Concavity in a coupling for the quantum dimer model on a graph of twelve sites and 20 bonds

The bonds ⟨ij⟩ are 1–2, 1–3, 2–3, 2–4, 3–4, 3–5, 3–6, 4–6, 4–7, 5–6, 5–8, 6–7, 6–8, 7–9, 7–10, 9–10, 9–11, 10–11, 10–12, 11–12. The states are the coverings of all sites by disjoint bonds. Each way of re-pairing two dimers has amplitude −t, and adds v to the energy of the covering that allows it. Bound the lowest eigenvalue E(v) over the whole range given, and at its midpoint the ground-state mean O of dH/dv, which is the number of possible re-pairings.
  (a) t = 3; −3 ≤ v ≤ 1
  (b) t = 2; −2 ≤ v ≤ 0
  (c) t = 1; −4 ≤ v ≤ 2

Bounds are rounded outwards (lower ones down, upper ones up). Percentages come from the rounded numbers as printed.

(a) No off-diagonal element is positive, so by Perron–Frobenius some ground state is nonnegative and has every symmetry. The amplitudes are ψ₁ on [1–2 3–4 5–8 6–7 9–10 11–12], ψ₂ on [1–2 3–4 5–8 6–7 9–11 10–12], ψ₃ on [1–2 3–5 4–7 6–8 9–10 11–12], ψ₄ on [1–2 3–5 4–7 6–8 9–11 10–12], ψ₅ on [1–2 3–6 4–7 5–8 9–10 11–12], ψ₆ on [1–2 3–6 4–7 5–8 9–11 10–12], ψ₇ on [1–3 2–4 5–8 6–7 9–10 11–12], ψ₈ on [1–3 2–4 5–8 6–7 9–11 10–12]. On the amplitudes, H acts as
  (Hψ)₁ = 3vψ₁ − 3ψ₂ − 3ψ₅ − 3ψ₇
  (Hψ)₂ = −3ψ₁ + 3vψ₂ − 3ψ₆ − 3ψ₈
  (Hψ)₃ = 2vψ₃ − 3ψ₄ − 3ψ₅
  (Hψ)₄ = −3ψ₃ + 2vψ₄ − 3ψ₆
  (Hψ)₅ = −3ψ₁ − 3ψ₃ + 3vψ₅ − 3ψ₆
  (Hψ)₆ = −3ψ₂ − 3ψ₄ − 3ψ₅ + 3vψ₆
  (Hψ)₇ = −3ψ₁ + 2vψ₇ − 3ψ₈
  (Hψ)₈ = −3ψ₂ − 3ψ₇ + 2vψ₈

For any positive ψ, the lowest level is a weighted average of the entry-by-entry ratios Hψ/ψ, as the overlap of ψ with that nonnegative ground state shows. So the least ratio is a lower bound (Barta). Barta's bound at the two ends:
  at v = −3, ψ = (41, 41, 17, 17, 41, 41, 17, 17) gives Hψ = (−666, −666, −276, −276, −666, −666, −276, −276) and E ≥ −666/41 ≥ −16.25
  at v = 1, ψ = (43, 43, 31, 31, 43, 43, 31, 31) gives Hψ = (−222, −222, −160, −160, −222, −222, −160, −160) and E ≥ −222/43 ≥ −5.17
A minimum of linear functions is concave, so in between E lies above the chord through these bounds: E ≥ −7.94 + 2.77v.

The trial state (15, 15, 8, 8, 15, 15, 8, 8) gives
  E ≤ [−1710 − 1710 − 552 − 552 − 1710 − 1710 − 552 − 552 + (675 + 675 + 128 + 128 + 675 + 675 + 128 + 128)v]/(225 + 225 + 64 + 64 + 225 + 225 + 64 + 64) = (−9048 + 3212v)/1156,
so −10.710 ≤ E(−1) ≤ −10.6. The midpoint's ground state is a trial state at both ends, so E(midpoint ± s) ≤ E(midpoint) ± sO. Thus (−5.17 + 10.6)/2 ≤ O ≤ (−10.6 + 16.25)/2, or 2.715 ≤ O ≤ 2.825. Numerically (uncertified) E(−1) ≈ −10.606 and O ≈ 2.777, so the range is 4.0% of |O|.

(b) Now
  (Hψ)₁ = 3vψ₁ − 2ψ₂ − 2ψ₅ − 2ψ₇
  (Hψ)₂ = −2ψ₁ + 3vψ₂ − 2ψ₆ − 2ψ₈
  (Hψ)₃ = 2vψ₃ − 2ψ₄ − 2ψ₅
  (Hψ)₄ = −2ψ₃ + 2vψ₄ − 2ψ₆
  (Hψ)₅ = −2ψ₁ − 2ψ₃ + 3vψ₅ − 2ψ₆
  (Hψ)₆ = −2ψ₂ − 2ψ₄ − 2ψ₅ + 3vψ₆
  (Hψ)₇ = −2ψ₁ + 2vψ₇ − 2ψ₈
  (Hψ)₈ = −2ψ₂ − 2ψ₇ + 2vψ₈

Barta's bound at the two ends:
  at v = −2, ψ = (41, 41, 17, 17, 41, 41, 17, 17) gives Hψ = (−444, −444, −184, −184, −444, −444, −184, −184) and E ≥ −444/41 ≥ −10.83
  at v = 0, ψ = (55, 55, 34, 34, 55, 55, 34, 34) gives Hψ = (−288, −288, −178, −178, −288, −288, −178, −178) and E ≥ −288/55 ≥ −5.24
The chord gives E ≥ −5.24 + 2.795v.

The trial state (2, 2, 1, 1, 2, 2, 1, 1) gives
  E ≤ [−20 − 20 − 6 − 6 − 20 − 20 − 6 − 6 + (12 + 12 + 2 + 2 + 12 + 12 + 2 + 2)v]/(4 + 4 + 1 + 1 + 4 + 4 + 1 + 1) = (−104 + 56v)/20,
so −8.035 ≤ E(−1) ≤ −8. The ends then give (−5.24 + 8) ≤ O ≤ (−8 + 10.83), or 2.760 ≤ O ≤ 2.830. Numerically E(−1) ≈ −8.000 and O ≈ 2.800, so the range is 2.5% of |O|.

(c) Now
  (Hψ)₁ = 3vψ₁ − ψ₂ − ψ₅ − ψ₇
  (Hψ)₂ = −ψ₁ + 3vψ₂ − ψ₆ − ψ₈
  (Hψ)₃ = 2vψ₃ − ψ₄ − ψ₅
  (Hψ)₄ = −ψ₃ + 2vψ₄ − ψ₆
  (Hψ)₅ = −ψ₁ − ψ₃ + 3vψ₅ − ψ₆
  (Hψ)₆ = −ψ₂ − ψ₄ − ψ₅ + 3vψ₆
  (Hψ)₇ = −ψ₁ + 2vψ₇ − ψ₈
  (Hψ)₈ = −ψ₂ − ψ₇ + 2vψ₈

Barta's bound at the two ends:
  at v = −4, ψ = (57, 57, 11, 11, 57, 57, 11, 11) gives Hψ = (−809, −809, −156, −156, −809, −809, −156, −156) and E ≥ −809/57 ≥ −14.20
  at v = 2, ψ = (34, 34, 55, 55, 34, 34, 55, 55) gives Hψ = (81, 81, 131, 131, 81, 81, 131, 131) and E ≥ 131/55 ≥ 2.38
The chord gives E ≥ −3.148 + 2.763v, with its left end kept and its slope rounded down.

The trial state (12, 12, 5, 5, 12, 12, 5, 5) gives
  E ≤ [−348 − 348 − 85 − 85 − 348 − 348 − 85 − 85 + (432 + 432 + 50 + 50 + 432 + 432 + 50 + 50)v]/(144 + 144 + 25 + 25 + 144 + 144 + 25 + 25) = (−1732 + 1928v)/676,
so −5.911 ≤ E(−1) ≤ −5.41. The ends then give (2.38 + 5.41)/3 ≤ O ≤ (−5.41 + 14.2)/3, or 2.596 ≤ O ≤ 2.930. Numerically E(−1) ≈ −5.414 and O ≈ 2.854, so the range is 12% of |O|.